Model of an ion on its second red and first blue sidebands: lowest level of a sector

A doublet (σz = ±1, σ₊ = σ₋† = |↑⟩⟨↓|) couples to an untruncated oscillator a. In units of a's quantum,
H = a†a + 1.5σz + 0.3(a²σ₊ + a†²σ₋) + 1.5(a†σ₊ + aσ₋).
Enclose the lowest energy E among the states that H connects to |1,↓⟩ (one quantum).

Bounds are rounded outwards (lower ones down, upper ones up). Gaps, misses and percentage errors come from the printed numbers.

a²σ₊ annihilates |1,↓⟩, and a†σ₊ and a†²σ₋ alternately generate |1,↓⟩, |2,↑⟩, |4,↓⟩, |5,↑⟩, |7,↓⟩, …. In this chain d(n) = ⟨n|H|n⟩ and β(n) = ⟨n−1|H|n⟩², counting sites from 0.
|3j+1,↓⟩: d(2j) = (3j+1) − 1.5 = 3j − 0.5, β(2j) = 0.09(3j+1)(3j).
|3j+2,↑⟩: d(2j+1) = (3j+2) + 1.5 = 3j + 3.5, β(2j+1) = 2.25(3j+2).
Thus d = −0.5, 3.5, 2.5, 6.5, 5.5, 9.5, 8.5, 12.5, … and β = 0, 4.5, 1.08, 11.25, 3.78, 18, 8.1, 24.75, ….

For any weight q > 0, a link can lower the energy by at most qψ(n)² + (β/q)ψ(n−1)², by a completed square. So H ≥ diag R, with R(n) = d(n) − q(n) − β(n+1)/q(n+1) and q(0) = 0. The weights q(2j) = 0.75(3j+1) and q(2j+1) = 0.75(3j+2) give, for n ≥ 1,
R(2j) = 3j − 0.5 − 0.75(3j+1) − 3 = 0.75j − 4.25,
R(2j+1) = 3j + 3.5 − 0.75(3j+2) − 0.12(3j+3) = 0.39j + 1.64.
So R = −3.5, 1.64, −3.5, 2.03, −2.75, … and E ≥ R(0) = −3.5.

Now keep sites 0 to 5 exact. For the tail, q(2j) = 0.5(3j+1) and q(2j+1) = 0.75(3j+2) give, for n ≥ 1,
R(2j) = 3j − 0.5 − 0.5(3j+1) − 3 = 1.5j − 4,
R(2j+1) = 3j + 3.5 − 0.75(3j+2) − 0.18(3j+3) = 0.21j + 1.46.
Beyond site 5, R(n) ≥ R(6) = 0.5 ≥ x = −1.491, so there the pivots of H − x, eliminated inwards by p(n) = d(n) − x − β(n+1)/p(n+1), are at least q(n). From q(6) = 5, rounding down:
p(5): 10.991 − 8.1/5 → 9.371
p(4): 6.991 − 18/9.371 → 5.07
p(3): 7.991 − 3.78/5.07 → 7.245
p(2): 3.991 − 11.25/7.245 → 2.438
p(1): 4.991 − 1.08/2.438 → 4.548
p(0): 0.991 − 4.5/4.548 → 0.001
All are positive, so E ≥ −1.491. The state ψ = (50, −23, 10, −5, 2, −1) has Σψ² = 3159 and Σdψ² = −1250 + 1851.5 + 250 + 162.5 + 22 + 9.5 = 1045.5, and the links subtract 2(1150√4.5 + 230√1.08 + 50√11.25 + 10√3.78 + 2√18) ≥ 5748.3, so ⟨H⟩ ≤ (1045.5 − 5748.3)/3159 ≤ −1.488.

The coupling lowers the level by S = d(0) − E ≈ 0.990. Each row is a separate certificate, whose pivots keep more digits than the worked ones.
last site kept | lower (pivots) | upper (chain cut there) | gap/S | time
1 | −2.50 (tail) | −1.41 | 1.1 | 2 ms
2 | −1.60 | −1.46 | 0.14 | 3 ms
4 | −1.4912 | −1.4884 | 0.0028 | 3 ms
6 | −1.489675 | −1.489616 | 6.0e-5 | 4 ms
8 | −1.4896490 | −1.4896478 | 1.2e-6 | 4 ms
10 | −1.489648521 | −1.489648505 | 1.6e-8 | 4 ms
(tail): set by the least R further out.

The bound −3.5 misses by 203% of S, of which 46% is ⟨R⟩ − R(0) and 54% the dropped squares. Uncertified, ⟨a†a⟩ ≈ 1.30 and ⟨σz⟩ ≈ −0.643.

Second-order perturbation theory about site 0 gives −0.5 − 4.5/4 ≈ −1.6250, which is too low by 14% of S. Fourth order adds (4.5/4²)(4.5/4 − 1.08/3) ≈ 0.2152, and the sum, −1.4098, is too high by 8.1% of S.

With the couplings scaled by λ, new round weights, and the miss and S taken from each row's upper bound:
λ | bound from the least R | E | its miss/S
0.25 | −0.6875 | [−0.5695, −0.5694] | 170%
0.5 | −1.125 | [−0.770, −0.769] | 132%
1.5 | −7.85 | [−2.69, −2.68] | 237%
2 | −15.90 | [−5.79, −5.78] | 192%